Casimir inequalities for a spin-½ Heisenberg strip with three sites, three triangles and one square per cell

Each cell n ∈ ℤ has spins aₙ, bₙ and cₙ of length ½ (ħ = 1), and

H = Σₙ [aₙ·bₙ + 2 (aₙ·cₙ + cₙ·bₙ₊₁ + aₙ·bₙ₊₁) + bₙ·aₙ₊₁ + bₙ·cₙ₊₁ + cₙ·aₙ₊₂].

Bound the ground-state energy per cell, e, in exact rationals by adding angular momenta.

Bounds and percentage ranges are rounded outwards (lower ends down, upper ends up), but a fraction's decimal after ≈ is rounded to the nearest. The gap and percentages come from the printed bounds.

Averaged over n, let x = ⟨aₙ·bₙ⟩, y = ⟨aₙ·cₙ + cₙ·bₙ₊₁⟩/2, z = ⟨aₙ·bₙ₊₁⟩, u = ⟨bₙ·aₙ₊₁⟩ and v = ⟨bₙ·cₙ₊₁ + cₙ·aₙ₊₂⟩/2, so that e = x + 4y + 2z + u + 2v. A block here is two groups of spins, with one coupling inside each and one between them. The pairs in a group of total length A add up to [A(A + 1) − Σs(s + 1)]/2, and groups of lengths A ≥ B have a scalar product in [−B(A + 1), AB]. A block's lowest level, averaged over its images under the lattice's symmetries, is a linear inequality on the means, and a linear program combines these.

Single bonds give x ≥ −3/4, y ≥ −3/4, z ≥ −3/4, u ≥ −3/4 and v ≥ −3/4, so e ≥ −3/4 − 3 − 3/2 − 3/4 − 3/2 = −15/2 = −7.5.

Blocks of three spins:
- a₁·(b₁ + b₂) ≥ −½×(1 + 1), so x + z ≥ −1 (the last optimum had −3/2).
- b₁·(a₁ + c₂) ≥ −½×(1 + 1), so x + v ≥ −1 (was −3/2).
- (a₁ + c₁ + b₂)² ≥ 3/4 (spin ½ or more) puts its three pairs' sum at or above (3/4 − 3×3/4)/2, so 2y + z ≥ −3/4 (was −9/4).
- (b₁ + a₂ + c₂)² ≥ 3/4 (spin ½ or more) puts its three pairs' sum at or above (3/4 − 3×3/4)/2, so y + u + v ≥ −3/4 (was −9/4).
- b₂·(a₁ + c₃) ≥ −½×(1 + 1), so z + v ≥ −1 (was −3/2).
Then e = (1/4)(x + z) + (3/4)(x + v) + (3/2)(2y + z) + (y + u + v) + (1/4)(z + v) ≥ −1/4 − 3/4 − 9/8 − 3/4 − 1/4 = −25/8 = −3.125. An optimal point is x = −1/2, y = −1/8, z = −1/2, u = −1/8, v = −1/2.

Blocks of four spins:
- b₂·(a₁ + a₂ + c₃) ≥ −½×(3/2 + 1), so x + z + v ≥ −5/4 (was −3/2).
Then e = (1/2)(x + z + v) + (1/2)(x + v) + (3/2)(2y + z) + (y + u + v) ≥ −5/8 − 1/2 − 9/8 − 3/4 = −3. An optimal point is x = −3/4, y = −1/4, z = −1/4, u = −1/4, v = −1/4. Such blocks of five or six gain nothing in x, y, z, u and v alone.

Bring in the uncoupled p = ⟨bₙ·cₙ + cₙ·aₙ₊₁⟩/2 and q = ⟨aₙ·aₙ₊₁ + bₙ·bₙ₊₁⟩/2, which must cancel in the end:
- With c₁ + b₂ of length 0 or 1, 2 (c₁ + b₂)·(a₁ + a₂ + a₃) + 5 c₁·b₂ is at least 0 − 15/4 = −15/4 or −5 + 5/4 = −15/4, so 2x + 7y + 2z + 2u + 2v + 2p ≥ −15/4.
- With a₁ + b₂ of length 0 or 1, 2 (a₁ + b₂)·(b₁ + c₁ + a₂) + 5 a₁·b₂ is at least 0 − 15/4 = −15/4 or −5 + 5/4 = −15/4, so 4x + 4y + 5z + 4q ≥ −15/4.
- c₂·(b₁ + a₄) ≥ −½×(1 + 1), so v ≥ −1/2.
- With b₁ + c₂ of length 0 or 1, −2 b₂·(b₁ + c₂) + b₁·c₂ is at least 0 − 3/4 = −3/4 or −1 + 1/4 = −3/4, so v − 2p − 2q ≥ −3/4.
Then e = (1/6)(2x + 7y + 2z + 2u + 2v + 2p) + (1/12)(4x + 4y + 5z + 4q) + (1/3)(x + z + v) + (11/12)(2y + z) + (2/3)(y + u + v) + (1/2)v + (1/6)(v − 2p − 2q) ≥ −5/8 − 5/16 − 5/12 − 11/16 − 1/2 − 1/4 − 1/8 = −35/12 ≈ −2.9167. An optimal point is x = −1/3, y = −1/6, z = −5/12, u = −1/12, v = −1/2, p = 1/24, q = 1/12.

Bring in the uncoupled r = ⟨aₙ·aₙ₊₂ + bₙ·bₙ₊₂⟩/2 and t = ⟨bₙ·aₙ₊₃⟩, which must cancel in the end:
- With a₁ + c₁ + a₂ + a₃ of length 0, 1 or 2, 4 b₂·(a₁ + c₁ + a₂ + a₃) + a₁·c₁ + a₁·a₂ + a₁·a₃ + c₁·a₂ + c₁·a₃ + a₂·a₃ is at least 0 − 3/2 = −3/2, −4 − 1/2 = −9/2 or −6 + 3/2 = −9/2, so 4x + 5y + 4z + 4u + v + p + 2q + r ≥ −9/2.
- With b₁ + a₂ + b₃ + a₄ of length 0, 1 or 2, 4 c₂·(b₁ + a₂ + b₃ + a₄) + b₁·a₂ + b₁·b₃ + b₁·a₄ + a₂·b₃ + a₂·a₄ + b₃·a₄ is at least 0 − 3/2 = −3/2, −4 − 1/2 = −9/2 or −6 + 3/2 = −9/2, so 8y + z + 2u + 8v + 2r + t ≥ −9/2.
- With b₁ + a₂ of length 0 or 1, −2 a₄·(b₁ + a₂) + b₁·a₂ is at least 0 − 3/4 = −3/4 or −1 + 1/4 = −3/4, so u − 2r − 2t ≥ −3/4.
- a₁·a₃ ≤ ½×½, so r ≤ 1/4.
Then e = (11/167)(2x + 7y + 2z + 2u + 2v + 2p) + (20/167)(4x + 5y + 4z + 4u + v + p + 2q + r) + (1/334)(4x + 4y + 5z + 4q) + (63/167)(x + z + v) + (281/334)(2y + z) + (26/167)(8y + z + 2u + 8v + 2r + t) + (13/167)(u − 2r − 2t) + (21/167)(v − 2p − 2q) − (46/167)r ≥ −165/668 − 90/167 − 15/1336 − 315/668 − 843/1336 − 117/167 − 39/668 − 63/668 − 23/334 = −1885/668 ≈ −2.8219. An optimal point is x = −629/1670, y = −457/3340, z = −1591/3340, u = −101/668, v = −663/1670, p = 17/3340, q = 229/1336, r = 1/4, t = 33/668.

All two-group blocks of up to six among nine consecutive spins (ordered a₁, b₁, c₁, a₂, …), with 16 unknowns, give e ≥ −2.6138 from 12 inequalities, a separate certificate that is not printed. The uncoupled p, q, r and t were picked with hindsight, by trying subsets of the means in this program's certificate.

From above, take products of blocks in which two groups at full length are coupled to their least total spin. The projection theorem gives the moments, and a bond between blocks has their product. Periods of 1, 2 and 3 cells were searched.
- Single spins, repeated every cell: point a₁, c₁ up and b₁ down. Then x = −1/4, y = (1/4 − 1/4)/2 = 0, z = −1/4, u = −1/4 and v = (−1/4 + 1/4)/2 = 0, so e ≤ −1.
- Pairs, repeated every two cells: couple a₁ with b₁ to a singlet, so that ⟨a₁·b₁⟩ = −3/4; likewise c₁ with b₂; likewise a₂ with c₂. Then x = (−3/4 + 0)/2 = −3/8, y = (2×0 − 2×3/4)/4 = −3/8, z = 0, u = 0 and v = 0, so e ≤ −15/8 = −1.875.
- Up to four spins: nothing lower was found.

Numerically, locally translation-invariant density matrices on 11 spins certify e ≥ −2.365 (1 s for the best cluster tried), and a matrix-product state of bond dimension 32 certifies e ≤ −2.234 (2 s). The gap between the rational bounds −2.6138 (from all two-group blocks) and −15/8 is 0.739, about 33% of |e| ≈ 2.234. By the numerical bounds, the rational lower bound's own error is 33 to 52% of that gap.

The matrix-product state has x = −0.2268, y = −0.2111, z = −0.2745, u = −0.1430, v = −0.2355, p = 0.0313, q = 0.0839, r = 0.1084 and t = 0.0364 (uncertified). Its excess over −1885/668 is the sum of each inequality's slack times its multiplier:

inequality | slack | multiplier | product
2x + 7y + 2z + 2u + 2v + 2p ≥ −15/4 | 0.5753 | 11/167 | 0.0379
4x + 5y + 4z + 4u + v + p + 2q + r ≥ −9/2 | 0.9393 | 20/167 | 0.1125
4x + 4y + 5z + 4q ≥ −15/4 | 0.9615 | 1/334 | 0.0029
x + z + v ≥ −5/4 | 0.5132 | 63/167 | 0.1936
2y + z ≥ −3/4 | 0.0533 | 281/334 | 0.0448
8y + z + 2u + 8v + 2r + t ≥ −9/2 | 0.6199 | 26/167 | 0.0965
u − 2r − 2t ≥ −3/4 | 0.3174 | 13/167 | 0.0247
v − 2p − 2q ≥ −3/4 | 0.2841 | 21/167 | 0.0357
r ≤ 1/4 | 0.1416 | 46/167 | 0.0390

These products, from the rounded means, add up to 0.5876.

With coupling J on the x, u and v bonds, e = Jx + 4y + 2z + Ju + 2Jv. Keep to coupled pairs. Other blocks then matter too:
- b₁·(a₁ + a₂ + c₂) ≥ −½×(3/2 + 1), so x + u + v ≥ −5/4.

J | optimal x, y, z, u, v | e ≥
0 to 4 | −1/2, −1/4, −1/4, 0, −1/2 | −3/2 − (3/2)J
4 to 8 | −1/2, 0, −1/4, −1/4, −1/2 | −1/2 − (7/4)J